Completing the square for LiH₆⁸⁺ as a hexagonal pyramid

Nuclei 1–6 (charge 1) are at height z = 0, 0.6 from the z axis, at azimuths 0°, 60°, …, 300°; nucleus 7 (charge 3) is at (0,0,0.48). They are held fixed. An electron in ℝ³, at distances r₁, …, r₇ from them, has H = −½Δ − 1/r₁ − … − 1/r₆ − 3/r₇ in atomic units. We bound its ground energy E from below by an inequality that holds point by point.

Bounds are rounded outwards (lower ones down, upper ones up), and the proved floor on W also leaves a small margin. Gaps, and the percentages of them closed, come from the printed numbers.

For any real vector field F, ‖∇ψ + Fψ‖² ≥ 0 shows that E is at least the infimum of W = V + ½div F − ½|F|², V being H's potential. With unit vectors uᵢ pointing away from the nuclei, div uᵢ = 2/rᵢ. So F = u₁ + u₂ + u₃ + u₄ + u₅ + u₆ + 3u₇ cancels V exactly, but reaches |F| = 9 far away and proves only E ≥ −40.5.

The point group C₆v makes the sites within {1–6} equivalent. The distances are
site | to 1 | to 2 | to 3 | to 4 | to 5 | to 6 | to 7
1 | 0 | 0.6 | 1.04 | 1.2 | 1.04 | 0.6 | 0.768
7 | 0.768 | 0.768 | 0.768 | 0.768 | 0.768 | 0.768 | 0

Keep those cusps but let F = Σ fᵢuᵢ weaken with tᵢ = rᵢ/(rᵢ + 0.6). Then V + ½div F = Σ [(fᵢ − Zᵢ)/rᵢ + ½uᵢ·∇fᵢ], Zᵢ being the charges. Tuning the coefficients, and then searching among round ones nearby, gives
f₁ = 1 − 1.6t₁ − 3.9t₁² + 2t₁(t₂+t₆) + 1.5t₁(t₃+t₅) − 3.1t₁t₄ + 0.8t₁t₇,
f₇ = 3 − 4.1t₇ − 4.4t₇² + 1.5t₇(t₁+t₂+t₃+t₄+t₅+t₆),
and the others by symmetry. Far away every t is 1, so Σ fᵢ = 6×0.2 + 3.5 = 4.7 and W = −11.045. At some nearer points, in floating point, with W from the two rounded columns before it:
point | all tᵢ | all fᵢ | V + ½div F | ½F² | W
centroid | 0.50 0.50 0.50 0.50 0.50 0.50 0.41 | 0.36 0.36 0.36 0.36 0.36 0.36 2.44 | −10.574 | 2.409 | −12.983
midway 1–2 | 0.33 0.33 0.57 0.64 0.64 0.57 0.54 | 0.72 0.72 0.01 0.40 0.40 0.01 2.00 | −9.245 | 3.476 | −12.721
midway 1–7 | 0.39 0.49 0.58 0.61 0.58 0.49 0.39 | 0.61 0.31 0.18 0.34 0.18 0.31 2.56 | −10.031 | 2.532 | −12.563
midway 1–3 | 0.46 0.33 0.46 0.57 0.60 0.57 0.49 | 0.36 0.73 0.36 0.21 0.45 0.21 2.16 | −10.236 | 2.370 | −12.606
midway 1–4 | 0.50 0.50 0.50 0.50 0.50 0.50 0.44 | 0.38 0.38 0.38 0.38 0.38 0.38 2.31 | −10.309 | 2.665 | −12.974
At a nucleus W stays finite, but can depend on the direction of approach: −10.71 ± 1.36 at 1 and −10.84 ± 0.26 at 7. The lowest value that a search finds is −13.006, at the distances 0.35, 0.35, 0.85, 1.2, 1.2, 0.85, 0.88 from the nuclei. Points prove nothing between them, so interval arithmetic covers space, up to symmetry, with about 70000 boxes, and proves W ≥ −13.02 in all of them and beyond. Hence E ≥ −13.02.

W is concave in the coefficients, so tuning them is a convex problem. The proved floors below come from unrounded coefficients, tuned with a penalty on their size and a margin far away to spare boxes; the last column is the optimum without those, on sample points and uncertified. If ten million boxes give no proof, the penalty is raised, and the table counts only the last try. Gaps are measured from the top of −12.6198 ≤ E ≤ −12.6123, which 18 Sturmian shells give in 2.4 s.
terms in fᵢ | coefficients | E ≥ | gap/(−E) | boxes | time | optimum
tᵢ | 2 | −17.6 | 40% | 2000 | 0.2 s | −17.5
up to tᵢ² | 4 | −15.9 | 26% | 3000 | 0.2 s | −15.7
up to tᵢ⁴ | 8 | −13.8 | 9.4% | 40000 | 0.5 s | −13.8
up to tᵢ², tᵢtⱼ | 9 | −13.01 | 3.2% | 90000 | 1.1 s | −12.96
up to tᵢ³, tᵢtⱼ | 11 | −12.74 | 1.0% | 800000 | 5.5 s | −12.73
up to tᵢ⁴, tᵢtⱼ, tᵢ²tⱼ, tᵢtⱼ² | 23 | −12.651 | 0.31% | 6000000 | 35 s | −12.641

From the optimum −15.7, two more powers of tᵢ close 62% of the gap, and the products tᵢtⱼ instead close 89%. In the second row, 65% of the optimum's Lagrange multipliers sit within 0.03 of {1–6}, where W swings over −12.96 ± 2.70 with the direction. With the products that swing is ± 1.31. Leaving out one product and its symmetric partners lowers the optimum −12.96 to −14.14 for t₁t₇ (0.768 apart), but widens the fourth row's optimal gap by under a fifth for t₁t₂ (0.6 apart), t₁t₃ (1.04 apart) or t₁t₄ (1.2 apart).